Three-index conditions on a few orbitals: H₂PF, (10e, 8o)

The model geometry is Cs, with these bond lengths in Å: P–F 1.62; each P–H 1.44. Angles: H1–P–H2 91°, H1–P–F 98°. H is the Coulomb Hamiltonian of 10 electrons in the 8 natural orbitals of a ¹A′ CASSCF/def2-SVP solution, with 8 inner orbitals (6 a′, 2 a″) kept full. This finite model is defined by its integrals in double precision, and its lower bounds say nothing about the continuum.

Orbitals (Cs labels; main atomic weights; outer means beyond the valence shells):
1 (a′): on P; P 3s 62%, P 3p 31%
2 (a′): F 2s
3 (a′), 4 (a″): F 2p
5 (a′): σ(P–F); F 2p 75%, P 3p 18%
6 (a′): σ*(P–F); P 3p 43%, F 2p 13%, non-valence 31%
7 (a″), 8 (a′): outer F p

The determinant Φ with occupations |22222000⟩ lies at −441.1497 hartree. E is H's lowest singlet eigenvalue, in millihartree (mEh) from there, and −E will be called the correlation energy. On which orbitals must T1 and T2′ be imposed to mend the DQG lower bound?

Energy bounds are rounded outwards (lower ones down, upper ones up). The gaps and percentages that follow come from the printed numbers.

⟨H⟩ is linear in the one- and two-electron density matrices (the moments), so its minimum under conditions that every state obeys is a lower bound, here certified in interval arithmetic. The minimizing moments are called the optimum. With annihilators a, occupations n = a†a and their total N, ⟨B†B⟩ ≥ 0 for any linear combination B of monomials aa (D), a†a† (Q) or a†a (G). For aaa (T1) or a†aa (T2), the three-electron terms cancel in ⟨B†B + BB†⟩ ≥ 0. T2′ is ⟨B†B + CC†⟩ ≥ 0, where C is of type a†aa and B adds single annihilators to it. The moments are spin-invariant, and obey the sum rules ⟨X(N − 10)⟩ = ⟨XS_z⟩ = 0 for X = 1 or a†a.

Full CI (616 ¹A′ functions) gives a state Ψ with the leading weights |22222000⟩ 0.973, |22220200⟩ 0.0056, |22211110⟩ 0.0056, |22121101⟩ 0.0052, |22112011⟩ 0.0045, |22202020⟩ 0.0027 and occupations 2.000, 1.999, 1.984, 1.984, 1.977, 0.024, 0.016, 0.016. Ψ proves E ≤ −96.9364 and is numerically exact, so a lower bound's gap to that is its own slack. DQG gives E ≥ −99.17 in 0.3 s, a gap of 2.2336 mEh, or 2.3% of the correlation energy.

Restricted to k orbitals, T1 and T2′ are matrices with one row for each operator, or k(2k² − k + 1) spin-adapted rows. The DQG optimum, with (uncertified) occupations 1.999, 1.999, 1.984, 1.983, 1.976, 0.026, 0.017, 0.016, violates them by over 10⁻⁵ on 7 of the 28 pairs, 37 of the 56 triples and 65 of the 70 quadruples of orbitals. An eigenvalue is the least value of a condition's mean square over B with coefficients of norm 1. Each line below adds the conditions on one of the most violated sets to DQG, or on all sets of a size at once, as separate matrices.
orbitals | rows | lowest eigenvalue | E ≥ | DQG gap closed
{2,4} | 14 | −0.00009 | −99.17 | 0%
{2,3} | 14 | −0.00009 | −99.17 | 0%
{3,7,8} | 48 | −0.00042 | −99.12 | 2.2%
{4,7,8} | 48 | −0.00040 | −99.13 | 1.8%
{4,6,7} | 48 | −0.00023 | −99.16 | 0.4%
{3,4,7,8} | 116 | −0.00061 | −99.03 | 6.3%
{3,5,7,8} | 116 | −0.00042 | −99.12 | 2.2%
{1,3,7,8} | 116 | −0.00042 | −99.11 | 2.7%
{3,6,7,8} | 116 | −0.00042 | −99.11 | 2.7%
all pairs | 392 | – | −99.10 | 3.1%
all triples | 2688 | – | −98.836 | 15%
all quadruples | 8120 | – | −98.623 | 24%

Now grow the best of those quadruples, 3, 4 [F 2p] and 7, 8 [outer F p], by adding each time the orbital that exposes the lowest eigenvalue. The DQG optimum violates T1 on the set. Take B₁ = a₈↑a₄↓a₃↑ and B₂ = a₇↑a₄↓a₄↑ (braces are anticommutators).
rounded mean of | Ψ | DQG
{B₁†, B₁} = n₃↑n₄↓n₈↑ + (1−n₃↑)(1−n₄↓)(1−n₈↑) = 1 − n₃↑ − n₄↓ − n₈↑ + n₃↑n₄↓ + n₃↑n₈↑ + n₄↓n₈↑ | 0.00036 | −0.00002
{B₂†, B₂} = n₄↑n₄↓n₇↑ + (1−n₄↑)(1−n₄↓)(1−n₇↑) | 0.00031 | −0.00006
{B₁†, B₂} = [n₄↓ + (1−n₄↓)]a†₃↑a†₈↑a₇↑a₄↑ = a†₃↑a†₈↑a₇↑a₄↑ | 0.00009 | 0.00015
The last column's −0.00006 for B₂ is already impossible, and the cross term makes it worse. For B = B₁ − B₂, ⟨B†B + BB†⟩ = −0.00002 − 0.00006 − 2×0.00015 = −0.00038, against 0.00049 in Ψ.
The DQG optimum violates T2′ on the set. For B = a†₇↑a₈↑a₃↑, {B†, B} = n₃↑(1−n₇↑)n₈↑ + (1−n₃↑)n₇↑(1−n₈↑) = n₇↑ − n₃↑n₇↑ + n₃↑n₈↑ − n₇↑n₈↑ has the mean 0.00043 in Ψ, but −0.00017 in that optimum. With 116 rows on {3,4,7,8} (0.4 s), E ≥ −99.03: 6.3% of the DQG gap is closed.

Adding orbital 1, 2, 5 or 6 would expose an eigenvalue of −0.00018, −0.00026, −0.00007 or −0.00021, so 2 [F 2s] is next. The previous optimum violates T1 on the enlarged set. Take B₁ = a₄↑a₃↑a₂↑ and B₂ = a₈↑a₇↑a₂↑.
rounded mean of | Ψ | optimum
{B₁†, B₁} = n₂↑n₃↑n₄↑ + (1−n₂↑)(1−n₃↑)(1−n₄↑) = 1 − n₂↑ − n₃↑ − n₄↑ + n₂↑n₃↑ + n₂↑n₄↑ + n₃↑n₄↑ | 0.98468 | 0.98435
{B₂†, B₂} = n₂↑n₇↑n₈↑ + (1−n₂↑)(1−n₇↑)(1−n₈↑) | 0.00108 | 0.00091
{B₁†, B₂} = [n₂↑ + (1−n₂↑)]a†₃↑a†₄↑a₈↑a₇↑ = a†₃↑a†₄↑a₈↑a₇↑ | −0.02950 | −0.03090
In the last column the cross term's size exceeds the Cauchy–Schwarz limit √(0.98435×0.00091) = 0.02993. For B = B₁ + 28B₂, ⟨B†B + BB†⟩ = 0.98435 + 784×0.00091 − 56×0.03090 = −0.03261, against 0.17940 in Ψ.
The previous optimum violates T2′ on the enlarged set. For B = a†₂↓a₇↑a₂↑, {B†, B} = n₂↑(1−n₂↓)n₇↑ + (1−n₂↑)n₂↓(1−n₇↑) = n₂↓ − n₂↑n₂↓ + n₂↑n₇↑ − n₂↓n₇↑ has the mean 0.00003 in Ψ, but −0.00006 in that optimum. With 230 rows on {2,3,4,7,8} (0.4 s), E ≥ −98.892: 12% of the DQG gap is closed.

Adding orbital 1, 5 or 6 would expose an eigenvalue of −0.00020, −0.00012 or −0.00019, so 1 [on P] is next. The previous optimum violates T1 on the enlarged set. Take B₁ = a₂↓a₂↑a₁↑, B₂ = a₃↓a₃↑a₁↑ and B₃ = a₈↓a₈↑a₁↑.
rounded mean of | Ψ | optimum
{B₁†, B₁} = n₁↑n₂↑n₂↓ + (1−n₁↑)(1−n₂↑)(1−n₂↓) = 1 − n₁↑ − n₂↑ − n₂↓ + n₁↑n₂↑ + n₁↑n₂↓ + n₂↑n₂↓ | 0.999498 | 0.999392
{B₂†, B₂} = n₁↑n₃↑n₃↓ + (1−n₁↑)(1−n₃↑)(1−n₃↓) | 0.987007 | 0.986997
{B₃†, B₃} = n₁↑n₈↑n₈↓ + (1−n₁↑)(1−n₈↑)(1−n₈↓) | 0.002888 | 0.002896
{B₁†, B₂} = [n₁↑ + (1−n₁↑)]a†₂↑a†₂↓a₃↓a₃↑ = a†₂↑a†₂↓a₃↓a₃↑ | 0.000573 | 0.000657
{B₁†, B₃} = [n₁↑ + (1−n₁↑)]a†₂↑a†₂↓a₈↓a₈↑ = a†₂↑a†₂↓a₈↓a₈↑ | −0.008028 | −0.009618
{B₂†, B₃} = [n₁↑ + (1−n₁↑)]a†₃↑a†₃↓a₈↓a₈↑ = a†₃↑a†₃↓a₈↓a₈↑ | −0.050449 | −0.052777
For B = B₁ + 5B₂ + 90B₃, the last column gives ⟨B†B + BB†⟩ = 0.999392 + 25×0.986997 + 8100×0.002896 + 10×0.000657 − 180×0.009618 − 900×0.052777 = −0.092053, against 2.224063 in Ψ.
The previous optimum violates T2′ on the enlarged set. Take B₁ = a†₁↑a₈↑a₇↑ and B₂ = a†₁↑a₄↑a₃↑.
rounded mean of | Ψ | optimum
{B₁†, B₁} = (1−n₁↑)n₇↑n₈↑ + n₁↑(1−n₇↑)(1−n₈↑) = n₁↑ − n₁↑n₇↑ − n₁↑n₈↑ + n₇↑n₈↑ | 0.98485 | 0.98462
{B₂†, B₂} = (1−n₁↑)n₃↑n₄↑ + n₁↑(1−n₃↑)(1−n₄↑) | 0.00114 | 0.00090
{B₁†, B₂} = [(1−n₁↑) + n₁↑]a†₇↑a†₈↑a₄↑a₃↑ = a†₇↑a†₈↑a₄↑a₃↑ | −0.02950 | −0.03106
In the last column the cross term's size exceeds the Cauchy–Schwarz limit √(0.98462×0.00090) = 0.02977. For B = B₁ + 27B₂, ⟨B†B + BB†⟩ = 0.98462 + 729×0.00090 − 54×0.03106 = −0.03652, against 0.22291 in Ψ. With 402 rows on {1,2,3,4,7,8} (0.7 s), E ≥ −98.814: 16% of the DQG gap is closed.

Adding orbital 5 or 6 would expose an eigenvalue of −0.00014 or −0.00018, so 6 [σ*(P–F)] is next. With 644 rows on {1,2,3,4,6,7,8} (1.7 s), E ≥ −98.578: 27% of the DQG gap is closed.

Orbital 5 [σ(P–F)] comes last. With 968 rows on {1,2,3,4,5,6,7,8} (4.4 s), E ≥ −97.1180: 92% of the DQG gap is closed, and 0.1816 mEh (0.19% of the correlation energy) is left.

Leaving one orbital out loses part of the full gain, from DQG to T1 and T2′ on all orbitals:
orbital | occupation in Ψ | E ≥ | share of the full gain lost
1 [on P] | 2.000 | −97.988 | 42%
2 [F 2s] | 1.999 | −98.257 | 56%
3 [F 2p] | 1.984 | −98.555 | 70%
4 [F 2p] | 1.984 | −98.505 | 68%
5 [σ(P–F)] | 1.977 | −98.578 | 71%
6 [σ*(P–F)] | 0.024 | −98.677 | 76%
7 [outer F p] | 0.016 | −98.505 | 68%
8 [outer F p] | 0.016 | −98.560 | 70%